Weighted clusters for a compass-type model on a six-coordinated trigonal net, K = (1, 0.8)

Spins 1/2 with Pauli matrices σ = (X, Y, Z) sit on an infinite six-coordinated trigonal net. Its 3D cell has three sites (A1 to A3), and A3(0,0,1) is A3 shifted by (0,0,1) cells. Each cell's nine bonds form two symmetry classes:
class 1, K₁ = 1: x-bonds A1–A2, A1–A3(0,0,1), A2–A3 (making chains)
class 2, K₂ = 0.8: y-bonds A1–A2(0,−1,1), A1–A2(−1,−1,1), A1–A3(−1,0,0), A1–A3(−1,−1,0), A2–A3(−1,0,1), A2–A3(0,1,1) (making separate nets)
H = Σ K σᵞᵢσᵞⱼ counts each bond once. Here γ is the bond's own axis. Bound the ground-state energy per site, e.

Bounds are rounded outwards (lower ones down, upper ones up), and a tiny safety margin can shift even round values. Gaps and percentages come from the printed numbers.

Let k₁, k₂ be the means of ⟨σᵞσᵞ⟩ over each class. Then e = k₁ + 1.6 k₂. A site's half of its bonds splits by axis into anticommuting sums, with norms (1, 1.6) at A1. Their squares add, so e ≥ −√(1² + 1.6²) ≥ −1.8868.

Any state bounds e from above. These repeat a unit along the given cell vectors, perhaps with commuting or disjoint gates on top, so that interval arithmetic can evaluate them on the infinite lattice.
optimized unit | repeated by | e ≤
nine unentangled spins | (1,0,0) (0,1,0) (0,0,3) | −1.2890
nine spins with 27 commuting gates exp(−iθSᶻSᶻ), one a bond, in local axes | (1,0,0) (0,1,0) (0,0,3) | −1.3612
one 9-site cluster | (1,0,0) (0,1,0) (0,0,3) | −1.3591
one 9-site cluster joined by one 4-site, one 3-site and one 2-site gate | (1,0,0) (0,1,0) (0,0,3) | −1.3683

For Anderson's cluster bound, spread one cell's total couplings, 3 for k₁ and 4.8 for k₂, over the matching terms in a cluster, to make an operator W. Averaged over its symmetry copies, ⟨W⟩ = 3e in the ground state, so e ≥ λ/3 for its lowest eigenvalue λ. The weights can be tuned, and other terms added with weights that cancel over equivalent places, since neither changes that average. These are six of 48 clusters tried with tuned weights, each the best trade-off of bound and simplicity in its size range, except V, picked as a weaker contrast:
I, a class-2 bond with three of its ten neighbours: A1, A2(0,−1,1), A3(0,0,1), A1(1,0,0), A3(0,−1,1)
II, a pentagon with two of its 20 neighbours: A1, A2, A3, A1(1,0,0), A2(0,−1,1), A3(0,0,1), A2(1,0,0)
III, a pentagon with four of its 20 neighbours: A1, A2, A3, A1(1,0,0), A2(0,−1,1), A3(0,0,1), A2(1,0,0), A1(1,1,−1), A3(0,−1,1)
IV, a pentagon with five of its 20 neighbours: A1, A2, A3, A1(1,0,0), A2(0,−1,1), A3(0,0,1), A2(1,0,0), A1(1,1,−1), A1(0,0,−1), A3(0,−1,1)
V, a hexagon with four of its 24 neighbours: A1, A3(−1,0,0), A2(0,0,−1), A1(0,0,−1), A2(0,−1,0), A3(0,0,1), A2(−1,−1,0), A3(−1,−1,0), A1(0,−1,0), A1(−1,0,−1)
VI, a pentagon with seven of its 20 neighbours: A1, A2, A3, A1(1,0,0), A2(0,−1,1), A3(0,0,1), A2(1,0,0), A3(−1,−1,0), A2(0,−1,−1), A1(1,1,−1), A1(0,0,−1), A3(0,−1,1)

The table has certified lower bounds on e, with the number of free weights in brackets. The gap is from a row's best bound to the best trial state's energy, relative to that energy's magnitude, 1.3683.
cluster | sites | bonds by class | equal weights | tuned weights | added pair terms | added four-site terms | gap | seconds
I | 5 | 2+2 | −1.8358 | −1.8001 (2) | −1.8001 (15) | none free | 32% | <0.1
II | 7 | 4+4 | −1.8198 | −1.7669 (6) | −1.7653 (33) | not run | 29% | 0.3
III | 9 | 5+6 | −1.7756 | −1.7373 (9) | −1.7307 (63) | not run | 26% | 5
IV | 10 | 6+6 | −1.7771 | −1.7302 (10) | −1.7198 (78) | not run | 26% | 10
V | 10 | 5+8 | −1.7658 | −1.7632 (5) | −1.7632 (30) | not run | 29% | 0.3
VI | 12 | 6+9 | −1.7878 | −1.7228 (13) | not run | not run | 26% | 5
On IV, tuned weights close 11% of the gap from −1.7771 and added pair terms 2.5%. The 9 sites of III beat the 10 of V by 0.0325.

Number the sites of VI from 1 to 12. Each row's terms share its weight evenly.
for | terms | equal weight | mean in a ground state of that W | tuned weight
k₁ | 1–2 | 0.5 | −0.374 | 0.58
k₁ | 1–6 | 0.5 | −0.359 | 0.51
k₁ | 2–3 | 0.5 | −0.415 | 0.55
k₁ | 3–11 | 0.5 | −0.522 | 0.37
k₁ | 4–7 | 0.5 | −0.263 | 0.52
k₁ | 5–12 | 0.5 | −0.469 | 0.47
k₂ | 1–5 | 8/15 | −0.789 | 1.45
k₂ | 1–8 | 8/15 | −0.874 | 0.48
k₂ | 2–10 | 8/15 | −0.818 | 0.61
k₂ | 3–4 | 8/15 | −0.796 | 1.29
k₂ | 3–9 | 8/15 | −0.820 | 0.48
k₂ | 4–5 | 8/15 | −0.854 | 0.53
k₂ | 6–7 | 8/15 | −0.892 | 0.33
k₂ | 7–10 | 8/15 | −0.963 | 0
k₂ | 8–9 | 8/15 | −1.000 | −0.37
Equal weights let k₂ be −1.000 on 8–9 but −0.789 on the equivalent 1–5. Tuning gives these two terms the weights −0.37 and 1.5, and both means become −0.905 in a mixture of the tuned W's lowest states. With these rounded weights, interval Cholesky factorization proves W ≥ −5.1684, so e ≥ −1.7228.

The best lower bound is the table's entry for IV with added pair terms, whose certificate isn't printed. So −1.7198 ≤ e ≤ −1.3683, which is 0.0793 to 0.4308 below the unentangled state's −1.2890. Diagonalizing 12 sites with periods (2,0,0) (1,2,0) (0,0,1) gives an uncertified −0.7940, which the upper bound rules out for the infinite lattice.
uncertified mean | optimum of cluster IV | best trial state | difference × coefficient in e
k₁ | −0.2734 | −0.2541 | 0.0193
k₂ | −0.9039 | −0.6964 | 0.3320
The last column adds up to 0.3513, which differs from cluster IV's gap of 0.3515 owing to rounding.

Retuning cluster IV, without added terms, at other values of K₂ gives these bounds, beside its uncertified means:
K₂ | e ≥ | k₁ | k₂
0.2 | −1.0264 | −0.97 | −0.15
0.4 | −1.1400 | −0.78 | −0.45
0.6 | −1.3908 | −0.46 | −0.78
1 | −2.0992 | −0.22 | −0.94
1.2 | −2.4802 | −0.17 | −0.96
1.6 | −3.2580 | −0.12 | −0.98
Used as a trial state at another K₂, the original ground state has energy e + (2k₂)(K₂ − 0.8), which can't be below that row's bound. Since e ≤ −1.3683, K₂ = 0.4 gives k₂ ≤ (−1.1400 + 1.3683)/(−0.8) ≤ −0.285.